Sharing out the kinetic energy in Be₂H₆¹³⁺ as a piece of the diamond lattice

Nuclei 1–8, of charges 1, 4, 1, 1, 1, 1, 4, 1, are fixed at (0,1,2), (1,2,1), (2,1,0), (2,3,2), (3,0,1), (3,2,3), (4,1,2) and (5,2,1), in units of 0.5/√3. An electron in ℝ³, at distances r₁, …, r₈ from them, has H = −½Δ − 1/r₁ − 4/r₂ − 1/r₃ − 1/r₄ − 1/r₅ − 1/r₆ − 4/r₇ − 1/r₈ in atomic units. How well do fragments of fewer than 8 nuclei bound its ground energy E from below?

Bounds are rounded outwards (lower ones down, upper ones up). Gaps, and the percentages of them closed, come from the printed bounds.

The point group C₂h makes the sites within {1,8}, {2,7} and {3–6} equivalent. The distances are
site | to 1 | to 2 | to 3 | to 4 | to 5 | to 6 | to 7 | to 8
1 | 0 | 0.5 | 0.816 | 0.816 | 0.957 | 0.957 | 1.15 | 1.5
2 | 0.5 | 0 | 0.5 | 0.5 | 0.816 | 0.816 | 0.957 | 1.15
3 | 0.816 | 0.5 | 0 | 0.816 | 0.5 | 0.957 | 0.816 | 0.957

If H is an average of Hamiltonians with charges on fewer sites, E is at least the average of their ground energies, since H's ground state is a trial state for each of these fragments. If each fragment's weight is shared among its images under C₂h, it's enough to match the total charges 2 on {1,8}, 8 on {2,7} and 4 on {3–6}. Single atoms do best with charge 14 each and the weights 1/7, 4/7 and 2/7, which gives E ≥ −98. For more sites, a search with linear programs picks weights, and charges in steps of 1. Beyond pairs it skips some sets of sites, favouring the most spread out. Pairs are certified in spheroidal coordinates, larger fragments by Birman–Schwinger.

With nearest-neighbour pairs:
−½Δ − 6/r₁ − 8/r₂ (sites 0.5 apart) ≥ −44.64, weight 1/3
−½Δ − 8/r₂ − 6/r₃ (sites 0.5 apart) ≥ −44.64, weight 2/3
The charges add up: (1/3)(6) = 2 on {1,8}; (1/3)(8) + (2/3)(8) = 8 on {2,7}; (2/3)(6) = 4 on {3–6}. So E ≥ −(1/3)(44.64) − (2/3)(44.64) ≥ −44.64.

With all pairs:
−½Δ − 7/r₁ − 7/r₈ (sites 1.5 apart) ≥ −29.19, weight 1/7
−½Δ − 7/r₂ − 7/r₇ (sites 0.957 apart) ≥ −32.16, weight 4/7
−½Δ − 7/r₃ − 7/r₆ (sites 0.957 apart) ≥ −32.16, weight 2/7
The charges add up: (1/7)(14) = 2 on {1,8}; (4/7)(14) = 8 on {2,7}; (2/7)(14) = 4 on {3–6}. So E ≥ −(1/7)(29.19) − (4/7)(32.16) − (2/7)(32.16) ≥ −31.74.

With triples:
−½Δ − 3/r₁ − 4/r₂ − 5/r₇ (sites 0.5, 1.15, 0.957 apart) ≥ −20.25, weight 1/3
−½Δ − 4/r₁ − 5/r₂ − 6/r₇ ≥ −27.93, weight 1/4
−½Δ − 5/r₂ − 4/r₃ − 6/r₇ (sites 0.5, 0.957, 0.816 apart) ≥ −29.24, weight 1/36
−½Δ − 5/r₂ − 5/r₅ − 5/r₆ (sites 0.816, 0.816, 0.816 apart) ≥ −27.10, weight 7/18
The charges add up: (1/3)(3) + (1/4)(4) = 2 on {1,8}; (1/3)(9) + (1/4)(11) + (1/36)(11) + (7/18)(5) = 8 on {2,7}; (1/36)(4) + (7/18)(10) = 4 on {3–6}. So E ≥ −(1/3)(20.25) − (1/4)(27.93) − (1/36)(29.24) − (7/18)(27.10) ≥ −25.09.

With quadruples:
−½Δ − 1/r₁ − 4/r₂ − 2/r₅ − 4/r₇ (sites 0.5, 0.957, 1.15, 0.816, 0.957, 0.5 apart) ≥ −18.14, weight 8/21
−½Δ − 2/r₁ − 5/r₂ − 3/r₅ − 5/r₇ ≥ −26.98, weight 2/7
−½Δ − 4/r₁ − 4/r₃ − 4/r₄ − 5/r₇ (sites 0.816, 0.816, 1.15, 0.816, 0.816, 0.816 apart) ≥ −27.48, weight 11/42
−½Δ − 5/r₂ − 4/r₃ − 6/r₇ (sites 0.5, 0.957, 0.816 apart) ≥ −29.24, weight 1/14
The charges add up: (8/21)(1) + (2/7)(2) + (11/42)(4) = 2 on {1,8}; (8/21)(8) + (2/7)(10) + (11/42)(5) + (1/14)(11) = 8 on {2,7}; (8/21)(2) + (2/7)(3) + (11/42)(8) + (1/14)(4) = 4 on {3–6}. So E ≥ −(8/21)(18.14) − (2/7)(26.98) − (11/42)(27.48) − (1/14)(29.24) ≥ −23.91.

All 8 nuclei together, with 11 Sturmian shells each, give −22.747 ≤ E ≤ −22.648 in 2.4 s. Gaps are measured from −22.648.
fragments | site sets tried | lower | gap/(−E) | previous gap closed | added time
atoms | 3 | −98 | 333% | – | –
nearest-neighbour pairs | 3 | −44.64 | 97% | 71% | 0.3 s
all pairs | 11 | −31.74 | 40% | 59% | 0.3 s
triples | 9 | −25.09 | 11% | 73% | 11 s
quadruples | 8 | −23.91 | 5.6% | 48% | 20 s

By weight, the chosen pairs are 1.03 apart, against 0.809 over all 28 pairs. Searching again without one pair and its equivalents takes −31.74 to −38.68 for {2,7}, −32.21 for {3,6} and −31.74 for {1,8}. The pair bound lets each fragment choose its own state, with these uncertified moments:
state | ⟨−½Δ⟩ | ⟨1/r⟩ at 1,8 | ⟨1/r⟩ at 2,7 | ⟨1/r⟩ at 3–6
{1,8}, charges 7, 7 | 24.4 | 3.83 | – | –
{2,7}, charges 7, 7 | 23.1 | – | 3.94 | –
{3,6}, charges 7, 7 | 23.1 | – | – | 3.94
all 8 | 7.3 | 1.39 | 2.51 | 1.78
On average they pay 23.3 of kinetic energy for 55.0 of attraction, where the real state pays 7.3 for 29.9.